One qubit and two modes with tilted and anisotropic coupling

With Pauli matrices X, Y, Z and untruncated oscillators a and b, in units of a's quantum,
H = 0.5Z + a†a + 1.5b†b + (0.6X + 0.3Z)(a + a†) + [(0.4X + 0.2iY)b† + h.c.].
Bound the ground energy E from below, by sums of squares and by constraints on the ground state's moments.

Bounds are rounded outwards (lower ones down, upper ones up). Gaps and percentages come from the printed numbers, unless stated otherwise.

H is real. A Ritz state with up to 8 quanta gives E ≤ −0.92963092, which is S ≈ 0.430 below the uncoupled level at −0.500. Dropping the squares A†A with A = 0.6X + 0.3Z + a and 1.5A†A with A = (4/15)X + (2/15)iY + b leaves −7/12 + (91/150)Z, so E ≥ −1.1900, a gap of 0.61 S.

Any other squares A†A may be dropped too, if what remains acts on the qubit alone. Letting A combine a, a†, b, b† and qubit operators of the same symmetry gives −0.9840, closing 79% of that gap. Further terms in A, the best pair first, with the runners-up in brackets:
Za and Za†: −0.9573, 89% closed (in their place, the pair with Zb would reach about −0.9619 and that with Xa −0.9636).
iYa and iYa†: −0.9422, 95% closed (in their place, the pair with Xb would reach about −0.9487 and that with iYb −0.9494).
Xa and Xa†: −0.9377, 97% closed (in their place, the pair with iYb would reach about −0.9377 and that with Zb −0.9379).
Zb and Zb†: −0.9325, 99% closed (in their place, the pair with Xb would reach about −0.9376 and that with iYb −0.9377).

Pruned and rounded, such a certificate is H = R + Σ Qᵢⱼvᵢ†vⱼ, with Q positive semidefinite and given by its lower triangle:
v = (1, X, iY, Z, b, b†, iYa, iYa†, Za, Za†),
Q = [0.036; −0.074, 0.302; 0.105, −0.223, 0.364; 0.027, −0.11, 0.039, 0.13; 0.034, 0.302, 0.094, 0.043, 1.457; −0.034, 0.098, −0.106, −0.043, 0, 0.043; 0.023, −0.118, −0.045, 0.191, −0.027, −0.027, 0.449; 0.018, −0.066, 0.066, 0.022, −0.027, −0.027, −0.015, 0.026; 0.082, −0.091, 0.271, −0.067, 0.046, −0.041, −0.034, −0.001, 0.466; 0.034, −0.096, 0.116, 0.046, 0.041, −0.046, 0.001, 0.034, 0.015, 0.059].
Expanding reproduces H's terms with oscillators, for example:
Xa: 0.271 + 0.116 + 0.191 + 0.022 = 0.6
Za: 0.082 + 0.034 + 0.118 + 0.066 = 0.3
Xb: 0.302 + 0.098 = 0.4
iYb: −0.094 − 0.106 = −0.2
a†a: 0.449 + 0.026 + 0.466 + 0.059 = 1
b†b: 1.457 + 0.043 = 1.5
a: −0.045 + 0.066 − 0.067 + 0.046 = 0
b: 0.034 − 0.034 = 0
iYa: 0.023 − 0.018 + 0.091 − 0.096 = 0
Zb: 0.043 − 0.043 = 0
What remains is R = −0.96 + 0.002X, whose lowest eigenvalue gives E ≥ −0.962. This short version closes 88% of the first gap.

Allowing every A that is linear in the oscillators is the same as minimizing ⟨H⟩ over moments of degree 2 with all ⟨A†A⟩ ≥ 0, and gives −0.9325. An eigenstate also has ⟨[H, O]⟩ = 0, which that optimum violates. Of the most violated cases, these four gain most, with shares from unrounded bounds:
[H, Za] = −0.3 − 0.6iY − Za − 1.2i(Ya² + Ya†a) + 0.4(Xab − Xb†a) − 0.8i(Yab + Yb†a) has the mean 0.022. Imposed alone, it closes 6.5% of what is left.
[H, iYa] = 0.3X − 0.6Z + Xa − iYa + 0.6(Xa² + Xa†a) − 1.2(Za² + Za†a) − 0.8(Zab + Zb†a) has the mean 0.024. Imposed alone, it closes 2.3% of what is left.
[H, Xa] = −0.6 + 0.3iY − Xa + iYa + 0.6i(Ya² + Ya†a) − 0.4(Zab − Zb†a) has the mean 0.0083. Imposed alone, it closes 1.2% of what is left.
[H, Zb] = −0.2X − 0.4iY − 1.5Zb − 1.2i(Yab + Ya†b) + 0.4(Xb² − Xb†b) − 0.8i(Yb² + Yb†b) has the mean 0.011. Imposed alone, it closes 1.2% of what is left.
A ground state has ⟨O†[H, O]⟩ ≥ 0 as well, since O cannot lower its energy. The cases that limit the fourth moments are
O = a²: ⟨1.2Xa†²a + 0.6Za†²a + 2a†²a²⟩ ≤ 0.
O = ab: ⟨0.4Xa†b†a + 0.2iYa†b†a + 0.6Xa†b†b + 0.3Za†b†b + 2.5a†b†ab⟩ ≤ 0.
O = b²: ⟨0.8Xb†²b + 0.4iYb†²b + 3b†²b²⟩ ≤ 0.

In the table O runs over the products whose commutator fits the degree, and ⟨Oᵢ†[H, Oⱼ]⟩ is a positive matrix.
constraints | moments | lower bound | gap/S | time
degree 2: squares | 32 | −0.9325 | 0.0067 | 10 ms
and [H, O] | 32 | −0.9314 | 0.0041 | 10 ms
and O†[H, O] | 32 | −0.9314 | 0.0041 | 20 ms
degree 4: squares alone | 145 | −0.9325 | 0.0067 | 80 ms
and O†[H, O] for O = a², ab, b² | 145 | −0.929691 | 1.4e-4 | 60 ms
and [H, O] | 145 | −0.929663 | 7.5e-5 | 80 ms
and O†[H, O] | 145 | −0.92963096 | 9.3e-8 | 0.2 s
Squares of degree 4 alone gain nothing, as their quartic terms cannot cancel. The solver's residuals are bounded with the ground state's ‖aᵏψ‖ ≤ 0.9ᵏ and ‖bᵏψ‖ ≤ 0.4ᵏ, which follow from taking those powers for O. Maximizing ⟨H⟩ under the last row's constraints gives E ≤ −0.9296308 with no trial state.

With ⟨H⟩ held below the Ritz bound, the sixth row encloses these moments of the equal mixture of ground states:
moment | first row's optimum (uncertified) | proved
⟨Z⟩ | −0.755 | [−0.7604, −0.7602]
⟨Xa⟩ | −0.401 | [−0.3920, −0.3918]
⟨Za⟩ | −0.325 | [−0.3275, −0.3273]
⟨Xb⟩ | −0.220 | [−0.2157, −0.2155]
⟨iYb⟩ | 0.153 | [0.1521, 0.1523]
⟨a²⟩ | 0.338 | [0.3333, 0.3335]
⟨a†a⟩ | 0.283 | [0.2778, 0.2781]
⟨b†b⟩ | 0.050 | [0.0484, 0.0485]